Stability against breakup of ⁹Be K⁻ μ⁻ μ⁻

Four point charges move in continuous three-dimensional space, with H = Σ pᵢ²/2mᵢ + Σᵢ<ⱼ qᵢqⱼ/rᵢⱼ and ħ = 1. Particles 1 to 4 are ⁹Be, K⁻, μ⁻, μ⁻, with charges +4, −1, −1, −1 and masses 79.43, 4.672, 1, 1 in muon masses, so that energies are in muonic hartree. Only Coulomb forces act, and nothing decays. E is the bottom of the spectrum, at zero total momentum, with identical particles symmetric in space. Labels such as 12 name groups of particles. Is there a bound state, and by how much?

All bounds are rounded outwards (lower ones down, upper ones up). Percentages come from the printed numbers and, except the first trial function's, are rounded down.

By the HVZ theorem the continuum starts at the lowest breakup into two fragments. A trial energy proves binding only against lower bounds on those. A fragment with no attraction counts as 0, and a pair with attraction −g/r and ν = 1/mᵢ + 1/mⱼ has −g²/(2ν). Triples are bounded below by a verified local energy (Barta) or by their pairs. Upper bounds come from Gaussians or from their own breakups. Rounded outwards:
12 (⁹Be K⁻): g = 4, ν = 1/79.43 + 1/4.672, energy [−35.300, −35.299]
13 (⁹Be μ⁻), 14: g = 4, ν = 1/79.43 + 1, energy [−7.901, −7.900]
123 (⁹Be K⁻ μ⁻), 124: [−39.945, −39.875], at least 12% below its pair 12
134 (⁹Be μ⁻ μ⁻): [−13.503, −13.480], at least 70% below its pair 13

The breakups, up to symmetry, are:
fragments | their charges | energy
123 + 4 | +2, −1 | [−39.945, −39.875]
12 + 34 | +3, −2 | [−35.300, −35.299]
134 + 2 | +2, −1 | [−13.503, −13.480]
13 + 24 | +3, −2 | [−7.901, −7.900]
234 + 1 | −3, +4 | 0
The lowest is 123 + 4. If the lowest breakup has oppositely charged fragments, their 1/r tail binds them. Here every breakup is of that type. So the system is bound whatever a trial function gives.

A first trial function is exp(−Σ aᵢⱼrᵢⱼ²), with a₁₂ = 88, a₁₃ = a₁₄ = 2.0 and the rest zero. Its kinetic energy is (3/2)Σaν ≈ (3/2)(88 × 0.2266 + 2 × 2.0 × 1.013) ≈ 36.0. Each ⟨1/r⟩ is √(8/(πΩ)), where Ω is the pair's resistance in a network of conductances aᵢⱼ: Ω₁₂ = 0.01136, Ω₁₃ = Ω₁₄ = 0.5000, Ω₂₃ = Ω₂₄ = 0.5114, Ω₃₄ = 1.000. The potential energy is −4 × 14.97 − 8 × 2.257 + 2 × 2.231 + 1.596 ≈ −71.9. The total, about −35.9, is 10% short of −39.945.

Sums of such Gaussians, symmetrized and with every aᵢⱼ locally optimized as a random search adds terms, under a growing cap on their widths, give in ball arithmetic the upper bounds U. Margins are relative, and rounded down.
Gaussians | U | margin below −39.945 | below −39.875 (no proof) | seconds
1 | −36.4 | −8.88% | −8.72% | 0.06
3 | −41.3 | 3.39% | 3.57% | 0.2
8 | −42.5 | 6.39% | 6.58% | 0.7
20 | −42.676 | 6.83% | 7.02% | 2.7
60 | −42.697 | 6.88% | 7.07% | 6.4
200 | −42.697 | 6.88% | 7.07% | 23

U first passes −39.945 with three Gaussians. The system is bound, by at least 2.75. A separate splitting of H into triples gives E ≥ −42.84, so the binding energy is at most 2.97.

In the last trial state (⟨1/r⟩ is rounded so as to raise the energy, and ⟨r⟩ is uncertified):
pairs | qᵢqⱼ | ⟨1/r⟩ | ⟨r⟩ | ⟨r⟩ of the pair alone
12 | −4 | 17.555 | 0.0856 | 0.0850
13, 14 | −4 | 2.7540 | 0.564 | 0.380
23, 24 | +1 | 2.6303 | 0.573 | –
34 | +1 | 1.5987 | 0.848 | –